A moment bootstrap for the spinless t–V model on the ruby lattice at n = 1/4

Spinless fermions move on an infinite two-dimensional lattice with sites A, B, C, D, E and F in each cell. Each cell's bonds, with the far end's cell offset in brackets, are of two types:
  α: A–B, A–F, B–C, C–D, D–E, E–F
  β: A–C(1,0), F–D(1,0), A–E(0,1), B–D(0,1), E–C(1,−1), F–B(1,−1)
Each site has four bonds.

  H = Σ_bonds [−t T_ij + V n_i n_j],

with T_ij = c†_i c_j + h.c. and n_i = c†_i c_i. Here t = 1 and V = 1. There are n = 1/4 fermions per site, or 3/2 per cell, and e is the ground-state energy per site. Which families of operators raise the lower bound on e most?

Bounds on e are rounded outwards (lower ones down, upper ones up), and a tiny safety margin can shift even round values. Gaps and percentages come from the rounded bounds.

For any operators O_a, the matrix ⟨O_a† O_b⟩ is positive semidefinite. The expectation values (moments) of a ground state averaged over the symmetries of H obey this. So the least energy of all symmetric moments that do, and that have the given density, is a lower bound, which a sum of squares certifies. Sites are named by position, so B10 is site B of cell (1,0). The equation of motion
  [c(A00), H] = −[c(B00) + c(F00) + c(E01) + c(C10)] + [n(B00) + n(F00) + n(E01) + n(C10)] c(A00)
suggests which O to try.

Positive density matrices on single bonds, kept throughout, give e ≥ −1.00001. At that optimum the amplitudes g = ⟨c†_i c_j⟩ around a site have Σg² = 4 × 0.250² ≈ 0.250, above Pauli's limit ⟨n⟩(1 − ⟨n⟩) = 0.250 × 0.750 ≈ 0.188. Operators are taken from windows: those of radius 0 to 3, counted in bonds, around the sites A00 B00 D01 E01 C10 hold 5, 12, 24 and 41 sites. Taking as O every c_i and c†_i in the largest window gives −0.70037. With windows of radius 0, 1, 2 and 3 this bound is −0.85753, −0.75001, −0.70977 and −0.70037.

Upper bounds come from trial states. Uncorrelated sites, filled at random, have energy 0.125. A Hartree–Fock state with about equal densities on all sites gives e ≤ −0.62704. Separate strips holding 11/12 of the bonds, in matrix-product states of bond dimension 50, give e ≤ −0.60646. A gap is the distance from a lower bound to −0.62704, relative to the energy 0.125 + 0.62704 = 0.75204 gained over the uncorrelated sites.

Each round now tries every remaining family and keeps the best. One-site operators fill the window of radius 3, and the others that of radius 2, which has 36 bonds. Here a pair i, j is a bond; a triple i, j, k is any three connected sites; l is two bonds from i; ñ_i = n_i − ½. Adjoints are included. The 6-site ρ is the density matrix of the sites A01 F01 E02 B10 C11 D11. A ground state also has ⟨[H, O]⟩ = 0, which is tried for number-conserving O of low degree whose equation needs no new moments. Trials above a size limit were skipped. Each entry is the rise of the rounded lower bound, in percent of the distance 0.07333 from −0.70037 to the upper bound, and 0 stands for anything under 0.05.
family | new moments at first | round 1 | round 2 | round 3 | round 4
{n_i, c†_i c_j} | 279 | 0 | 1.6 | 1.0 | kept
c_i c_j | 71 | 0 | 0 | 0 | 0
ñ_i c_j | 432 | 55.6 | kept | kept | kept
ñ_i ñ_j | 69 | 0 | 0 | 0 | 0.2
c_i c_j c_k | 401 | 0 | 0 | 0 | 0
c†_i c_l | 409 | 0 | 0 | 0 | not tried
6-site ρ | 143 | 18.4 | 4.2 | kept | kept
⟨[H, O]⟩ = 0 | 0 | no equations | 0.1 | 0.2 | 0.1
Once ñ_i c_j is in, the gain from {n_i, c†_i c_j} grows from 0% to 1.6%. Most of what 6-site ρ offered in round 1 is also supplied by ñ_i c_j.

In the ladder each row adds to those above it. The last columns are some uncertified means at one optimum. Sums and limits use their unrounded values.
added | moments | largest matrix | seconds for this solve alone | lower bound | gap | T_ij on α | n_i n_j on α | T_ij on β | n_i n_j on β | Σg² | Pauli's limit
bonds only | 5 | 2 | <0.1 | −1.00001 | 50% | 0.500 | 0.000 | 0.500 | 0.000 | 0.250 | 0.188
c_i | 51 | 41 | <0.1 | −0.70037 | 9.8% | 0.283 | 0.000 | 0.418 | 0.000 | 0.127 | 0.188
ñ_i c_j | 483 | 113 | 0.7 | −0.65959 | 4.3% | 0.270 | 0.021 | 0.418 | 0.007 | 0.124 | 0.188
6-site ρ | 592 | 113 | 1 | −0.65652 | 3.9% | 0.268 | 0.023 | 0.421 | 0.010 | 0.125 | 0.188
{n_i, c†_i c_j} | 844 | 114 | 1 | −0.65579 | 3.8% | 0.271 | 0.024 | 0.419 | 0.010 | 0.124 | 0.188
ñ_i ñ_j | 1097 | 150 | 2 | −0.65562 | 3.8% | 0.271 | 0.025 | 0.419 | 0.010 | 0.124 | 0.188

From the bound −0.65562 after round 4, leaving out c_i costs 0.04748; ñ_i c_j costs 0.02273; 6-site ρ costs 0.00239; {n_i, c†_i c_j} costs 0.00090; ñ_i ñ_j costs 0.00017.

The gap 0.02858 of the best bound splits among the terms of H by the difference of their uncertified means:
term | coefficient per site | mean in the bound | in the best trial state | part of the gap
T_ij on α bonds | −1 | 0.2713 | 0.2560 | 0.015
n_i n_j on α bonds | 1 | 0.0246 | 0.0461 | 0.022
T_ij on β bonds | −1 | 0.4186 | 0.4328 | −0.014
n_i n_j on β bonds | 1 | 0.0097 | 0.0157 | 0.006

Result: −0.65562 ≤ e ≤ −0.62704, a gap of 3.8%.